Three electrons in a double well, in one dimension

Three electrons (ħ = m = 1) move in the continuum on the whole line, in the potential v(x) = −5/cosh²((x + 1.5)/0.75) − 5.5/cosh²((x − 1.5)/0.75). They have the softened Coulomb repulsion w(r) = 0.5/√(r² + 1). E is the lowest doublet, and E′ the lowest quartet.

Bounds, including those on v, orbital energies and Onsager's cost, are rounded outwards (lower ones down, upper ones up). Gaps and the percentage recovered come from the printed numbers.

Cutting the line at ±8 with Neumann conditions can only lower E, and v ≥ −0.001 outside. With one, two or three electrons out there, their repulsion dropped and the rest bounded as below, the energy is at least −6.965 − 0.001 = −6.966, −3.703 − 2 × 0.001 = −3.705 or −3 × 0.001 = −0.003. So a lower bound for |x| < 8 holds on the whole line, up to −6.966.

Inside the cuts, orbitals 1 to 4 have energies of at least −3.703, −3.305, −1.090, −0.676. Dropping w gives E ≥ −2 × 3.703 − 3.305 = −10.711.

Onsager: w is positive definite, so the three electrons with countercharges 1 and 1.9 at −1.5 and 1.5 have energy ≥ 0, self-terms included. In place of their repulsion, v gains w(|x + 1.5|) + 1.9w(|x − 1.5|), at a cost of ½(3 + 1² + 1.9²)w(0) + 1.9w(3) ≤ 2.203. The new levels inside the cuts give E ≥ −2 × 2.657 − 2.533 − 2.203 = −10.050, recovering 86% of w's effect (about 0.772).

A preliminary trial state gives E ≤ −9.93. Bazley's inequality w ≥ P[P(w + c)⁻¹P]⁻¹P − c holds for any projection P and shift c > 0. If P keeps the orbital products with energy under the cutoff −9.93 + 3c, all others stay at or above −9.93, and a finite matrix gives the bound. Projected singly, the pairs in the orbitals (1,1,2), even or odd under exchange, would trade means for harmonic means:
pair | number | ⟨w⟩ | 1/⟨1/(w + 0.3)⟩ − 0.3
(1,1) even | 1 | 0.444 | 0.438
(1,2) odd | 1.5 | 0.165 − 0.001 ≈ 0.164 | 0.162
(1,2) even | 0.5 | 0.165 + 0.001 ≈ 0.166 | 0.163
First order is about −10.711 + 0.444 + 1.5 × 0.164 + 0.5 × 0.166 ≈ −9.938. The cutoff −9.03 keeps two doublets and gives −9.947. The best trial state's main configurations in the first eight orbitals have these uncertified weights.
orbitals | energy | in that matrix's lowest state | in the best trial state
(1,1,2) | −2 × 3.703 − 3.305 = −10.711 | 1.0000 | 0.9994
all others | – | under 0.0005 | 0.0006

Rayleigh–Ritz with walls at ±8 gives upper bounds, and gaps are relative to w's effect, 0.772.
c | cutoff | Neumann states | lower | upper | gap | time
0.3 | −9.03 | 2 | −9.9469 | −9.9372 | 1.3% | 70 ms
0.7 | −7.83 | 6 | −9.9419 | −9.9383 | 0.47% | 80 ms
1 | −6.93 | 18 | −9.9410 | −9.9385 | 0.32% | 90 ms
2 | −3.93 | 94 | −9.93928 | −9.93895 | 0.043% | 0.13 s
3 | −0.93 | 346 | −9.939089 | −9.939009 | 0.010% | 0.29 s
So −9.939089 ≤ E ≤ −9.939009. The trial state has ⟨Σw⟩ ≈ 0.770 and largest natural occupations 2.000, 1.000, under 0.001, under 0.001, with 1.00 and 2.00 electrons nearest to x = −1.5 and 1.5.

The same method encloses the other state.
state | bound without w (inside the cuts) | main orbitals and weight | lower | upper | minus E
lowest quartet | −8.098 | (1,2,3), over 99% | −7.408376 | −7.408363 | [2.530633, 2.530726]

Other repulsions give:
w | E | E′ − E
0.05/√(r² + 1) | [−10.63314, −10.63313] | [2.60549, 2.60551]
0.125/√(r² + 1) | [−10.51726, −10.51724] | [2.59327, 2.59331]
0.25/√(r² + 1) | [−10.32430, −10.32427] | [2.57268, 2.57275]
0.75/√(r² + 1) | [−9.55479, −9.55463] | [2.48707, 2.48739]